Ising model on the simple cubic lattice, with J₁, J₃, J₄ and J₅

The infinite simple cubic lattice consists of the integer points (x, y, z), with metric R² = x² + y² + z². Each site has a spin σ = ±1, and H = Σ J σᵢσⱼ, counting each pair once, with couplings labelled by symmetry class.

class | R² | example | pairs per site
1 | 1 | (0,0,0) to (1,0,0) | 3
3 | 3 | (0,0,0) to (1,1,1) | 4
4 | 4 | (0,0,0) to (2,0,0) | 3
5 | 5 | (0,0,0) to (2,1,0) | 12

Bound the ground-state energy per site, E₀, for (J₁, J₃, J₄, J₅) = (3, −2, 1, 1), (−5, 1, −2, 1), (12, −1, 4, −2) and (3, 1, −1, −1).

With spatial averages C = ⟨σᵢσⱼ⟩, the energy per site is E = 3J₁C₁ + 4J₃C₃ + 3J₄C₄ + 12J₅C₅. An inequality that holds in every state of a small cluster can be averaged over all the cluster's symmetry images. That makes it a linear constraint on these moments in any configuration, periodic or not. Below, a, b, c, … are the values on a cluster's sites, in order, and brackets give the classes of their pairs. Each step adds a constraint that the last optimum violates, and minimizes E again. The steps were picked from a wider search, with the final certificate known.

For (3, −2, 1, 1), E = 9C₁ − 8C₃ + 3C₄ + 12C₅. Term by term, E ≥ −32 at the moments (C₁, C₃, C₄, C₅) = (−1, 1, −1, −1).
On the triangle a (0,0,0), b (2,0,0), c (1,1,1) [ac, bc in class 3; ab in 4], ⟨(a+b−c)²⟩ = 3 − 4C₃ + 2C₄ ≥ 1, as the sum is odd, so L₁ = 1 − 2C₃ + C₄ ≥ 0. It was −2 at the last optimum; now linear programming gives E ≥ −26 at (−1, 1, 1, −1).
On the tetrahedron a (1,1,0), b (0,0,1), c (2,0,0), d (0,−1,0) [ab in 3; bc, cd, da in 5], one of a = b, b ≠ c, c ≠ d, d ≠ a must fail. Their failure rates obey (1 − C₃)/2 + 3(1 + C₅)/2 ≥ 1, or L₂ = 2 − C₃ + 3C₅ ≥ 0. It was −2; now E ≥ −20 at (−1, 0, −1, −2/3).
On (0,0,0), (2,0,0), (1,2,0) [ab in 4; ac, bc in 5], (a+b+c)² ≥ 1 gives L₃ = 1 + C₄ + 2C₅ ≥ 0. It was −4/3; now E ≥ −19 at (−1, 1/2, 0, −1/2).
On the tetrahedron a (1,1,0), b (0,0,1), c (0,0,0), d (1,0,0) [bc, cd, da in 1; ab in 3], one of a = b, b ≠ c, c ≠ d, d ≠ a must fail. Their failure rates obey (1 − C₃)/2 + 3(1 + C₁)/2 ≥ 1, or L₄ = 2 + 3C₁ − C₃ ≥ 0. It was −3/2; now E ≥ −29/2 at (−1/2, 1/2, 0, −1/2).
On a (0,0,0), b (2,0,0), c (0,1,0), d (1,2,0), e (1,1,1) [ac in 1; cd, ce, de in a further class 2, with R² = 2; ae, be in 3; ab in 4; ad, bc, bd in 5], ⟨(a+2b+2c+2d−e)²⟩ = 14 + 4C₁ − 6C₃ + 4C₄ + 20C₅, so L₅ = 7 + 2C₁ − 3C₃ + 2C₄ + 10C₅ ≥ 0. It was −1/2; now E ≥ −14 at (−7/15, 3/5, 1/5, −7/15).
On a (0,0,0), b (1,0,0), c (2,0,0), d (0,1,0), e (0,0,1), f (1,1,1) [ab, ad, ae, bc in 1; bd, be, bf, de, df, ef in 2; af, cf in 3; ac in 4; cd, ce in 5], ⟨(2a+b+c+d+e−f)²⟩ = 9 + 14C₁ − 6C₃ + 4C₄ + 4C₅ ≥ 1, so L₆ = 4 + 7C₁ − 3C₃ + 2C₄ + 2C₅ ≥ 0. It was −8/5; now E ≥ −12 at (−1/3, 1, 1, −1/3).
The certificate is E + 12 = (3/7)L₁ + (22/7)L₂ + (9/7)L₆ + (1/7)(1 − C₃), in which no term is negative. From above, a search of periodic cells suggests σ = −1 only where y + z ≡ 0 mod 2 (2-site cell). Per cell 4 of 6, 0 of 8, 0 of 6 and 16 of 24 pairs are antiparallel, which matches the optimum, so E₀ = −12.
Relative to the ordering energy (a uniformly random configuration’s energy minus this one’s), 12, the gap went 167%, 117%, 67%, 58%, 21%, 17%, 0, and dropping one constraint reopens it to 4.8% (L₁), 17% (L₂) or 17% (L₆). For general couplings the multipliers are (21J₄ − 6J₁)/7 on L₁, (28J₅ − 2J₁)/7 on L₂, 3J₁/7 on L₆ and (5J₁ − 28J₃ − 42J₄ − 28J₅)/7 on (1 − C₃). Varying J₃ alone, the proof holds for J₃ ≤ −55/28.

For (−5, 1, −2, 1), E = −15C₁ + 4C₃ − 6C₄ + 12C₅. With L₁ to L₆, E ≥ −37 at (1, −1, 1, −1).
On (0,0,0), (2,0,0), (0,1,0) [ac in 1; ab in 4; bc in 5], (b+c−a)² ≥ 1 gives L₇ = 1 − C₁ − C₄ + C₅ ≥ 0. It was −2; now E ≥ −21 at (1, −1, −1/3, −1/3).
On (0,0,0), (1,0,0), (2,0,0) [ab, bc in 1; ac in 4], (a−b+c)² ≥ 1 gives L₈ = 1 − 2C₁ + C₄ ≥ 0. It was −4/3; now E ≥ −35/2 at (1/2, −1, 0, −1/2).
On the sites of L₁, (a+b+c)² ≥ 1 gives L₉ = 1 + 2C₃ + C₄ ≥ 0. It was −1; now E ≥ −31/2 at (1/2, −1/2, 0, −1/2).
On a (0,0,−1), b (0,−1,0), c (0,0,0), d (1,0,0), e (2,0,0), f (1,1,0), g (1,0,1) [ac, bc, cd, de, df, dg in 1; ab, ad, bd, cf, cg, ef, eg, fg in 2; af, bg in 3; ce in 4; ae, ag, be, bf in 5], ⟨(a+b−c−d+e+f+g)²⟩ = 7 − 8C₁ + 4C₃ − 2C₄ + 8C₅ ≥ 1, so L₁₀ = 3 − 4C₁ + 2C₃ − C₄ + 4C₅ ≥ 0. It was −2; now E ≥ −13 at (1, −1, 1, 1).
On the tetrahedron a (1,1,0), b (1,0,0), c (0,0,0), d (0,0,1) [ab, bc, cd in 1; da in 3], one of a = b, b = c, c = d, d ≠ a must fail. Their failure rates obey 3(1 − C₁)/2 + (1 + C₃)/2 ≥ 1, or L₁₁ = 2 − 3C₁ + C₃ ≥ 0. It was −2; now E ≥ −12 at (2/3, 0, 1/3, 0).
The certificate is E + 12 = 5L₇ + (3/4)L₈ + (7/4)L₁₀ + (1/2)L₁₁. Take σ = −1 only where z ≡ 0, 1 mod 4 (4-site cell). Per cell 2 of 12, 8 of 16, 4 of 12 and 24 of 48 pairs are antiparallel, which matches the optimum, so E₀ = −12.
Relative to the ordering energy, 12, the gap went 208%, 75%, 46%, 29%, 8.3%, 0, and dropping one constraint reopens it to 42% (L₇), 4.2% (L₈), 29% (L₁₀) or 8.3% (L₁₁). As C₅ = (1/4)L₈ + (1/4)L₁₀ − (1/2)L₁₁, any configuration within ε of E₀ has −ε ≤ C₅ ≤ (1/3)ε.

For (12, −1, 4, −2), E = 36C₁ − 4C₃ + 12C₄ − 24C₅. With L₁ to L₁₁, E ≥ −404/7 at (−5/7, −1/7, −5/7, 1).
On the sites of L₈, (a+b+c)² ≥ 1 gives L₁₂ = 1 + 2C₁ + C₄ ≥ 0. It was −8/7; now E ≥ −44 at (−1, −1, 1, 1).
On the sites of L₇, (a−b+c)² ≥ 1 gives L₁₃ = 1 + C₁ − C₄ − C₅ ≥ 0. It was −2; now E ≥ −124/3 at (−1/3, 1/3, −1/3, 1).
On the sites of L₃, (a+b−c)² ≥ 1 gives L₁₄ = 1 + C₄ − 2C₅ ≥ 0. It was −4/3; now E ≥ −32 at (−1/2, 1/2, 0, 1/2).
On a (0,0,−1), b (0,−1,0), c (0,0,0), d (1,0,0), e (2,0,0), f (0,1,0), g (0,0,1) [ac, bc, cd, cf, cg, de in 1; ab, ad, af, bd, bg, df, dg, fg in 2; ag, bf, ce in 4; ae, be, ef, eg in 5], ⟨(a+b+c−d−e+f+g)²⟩ = 7 + 8C₁ + 2C₄ − 8C₅ ≥ 1, so L₁₅ = 3 + 4C₁ + C₄ − 4C₅ ≥ 0. It was −1; now E ≥ −180/7 at (−3/7, 3/7, −1/7, 2/7).
On a (0,0,−1), b (−1,−1,0), c (0,−1,0), d (1,−1,0), e (−1,0,0), f (0,0,0), g (1,0,0), k (−1,1,0), l (0,1,0), m (1,1,0), o (0,−1,1), p (−1,0,1), r (0,0,1), s (1,0,1), t (0,1,1), add these lines, whose means follow the arrows:
  4af + 2(cf + ef + fg + fl + or + pr + rs + rt) + bc + be + cd + dg + ek + gm + kl + lm − 2fr → 26C₁
  −(ab + ad + ak + am + cp + cs + eo + et + go + gt + lp + ls) → −12C₃
  2(ot + ps) + bd + bk + dm + km − 2ar → 6C₄
  −(bg + bl + ck + cm + de + dl + em + gk) − 2(ct + es + gp + lo) − 3(ao + ap + as + at) → −28C₅
  2(op + os + pt + st) + ac + ae + ag + al + bo + bp + do + ds + kp + kt + ms + mt − (bf + cr + df + er + fk + fm + gr + lr) − 3(fo + fp + fs + ft) → 0, in class 2
Over 2¹⁵ states the least sum is −20, so L₁₆ = 10 + 13C₁ − 6C₃ + 3C₄ − 14C₅ ≥ 0. It was −18/7; now E ≥ −24 at (−3/5, 0, 1/5, 1/5).
The certificate is E + 24 = (19/3)L₁₂ + (11/3)L₁₅ + (2/3)L₁₆. Take σ = −1 only where x + y − z ≡ 0 mod 3 (3-site cell). Per cell 6 of 9, 6 of 12, 6 of 9 and 12 of 36 pairs are antiparallel, and the moments are (−1/3, 0, −1/3, 1/3), so E₀ = −24.
Relative to the ordering energy, 24, the gap went 140%, 83%, 72%, 33%, 7.1%, 0, and dropping one constraint reopens it to 14% (L₁₂), 13% (L₁₅) or 7.1% (L₁₆). The simpler choice of σ = −1 only where x + y + z ≡ 0 mod 2 (2-site cell, rock-salt order) has moments (−1, −1, 1, −1), so the certificate's nonzero terms are L₁₅ = 4 and L₁₆ = 20, and it lies (11/3)·4 + (2/3)·20 = 28 above the lower bound.

For (3, 1, −1, −1), E = 9C₁ + 4C₃ − 3C₄ − 12C₅. With L₁ to L₁₆, E ≥ −12 at (−1/5, −3/5, 1/5, 3/5).
On a (0,0,0), b (1,0,0), c (2,0,0), d (0,1,0), e (2,1,0), f (0,2,0), g (1,2,0), k (2,2,0), l (1,0,1), m (1,1,1), add:
  4bl + 2(ab + ad + bc + ce + lm) + df + ek → 16C₁
  2(dl + el) + am + cm + fm + km → 8C₃
  −2de − 4bg → −6C₄
  −(ae + bf + bk + cd + dk + ef) − 2(ag + cg) − 6gl → −16C₅
  2(al + cl) + bd + be − 2(dg + eg + gm) → 0, in class 2
Over 2¹⁰ states the least sum is −14, so L₁₇ = 7 + 8C₁ + 4C₃ − 3C₄ − 8C₅ ≥ 0. It was −12/5; now E ≥ −226/23 at (11/23, −13/23, 15/23, 19/23).
On the tetrahedron a (1,1,0), b (0,−1,0), c (2,0,0), d (0,0,1) [da in 3; ab, bc, cd in 5], one of a = b, b = c, c = d, d ≠ a must fail. Their failure rates obey 3(1 − C₅)/2 + (1 + C₃)/2 ≥ 1, or L₁₈ = 2 + C₃ − 3C₅ ≥ 0. It was −24/23; now E ≥ −106/11 at (−1/11, −1/11, 3/11, 7/11).
On a cluster of 12 sites, optimized weights (not listed), checked on all 2¹² states, give L₁₉ = 9 + 10C₁ + 4C₃ − 3C₄ − 16C₅ ≥ 0. It was −36/11; now E ≥ −8 at (−7/11, −1/11, 3/11, 1/11).
The certificate is E + 8 = (1/2)L₁₇ + (1/2)L₁₉. Take σ = −1 only where z ≡ 0 mod 2 (2-site cell). Per cell 2 of 6, 8 of 8, 0 of 6 and 8 of 24 pairs are antiparallel, and the moments are (1/3, −1, 1, 1/3), so E₀ = −8.
Relative to the ordering energy, 8, the gap went 50%, 23%, 20%, 0, and dropping one constraint reopens it to 11% (L₁₇) or 20% (L₁₉). The simpler choice of σ = +1 everywhere has moments (1, 1, 1, 1), so the certificate's nonzero terms are L₁₇ = 8 and L₁₉ = 4, and it lies (1/2)·8 + (1/2)·4 = 6 above the lower bound.

The searches whose results were kept took 1 s.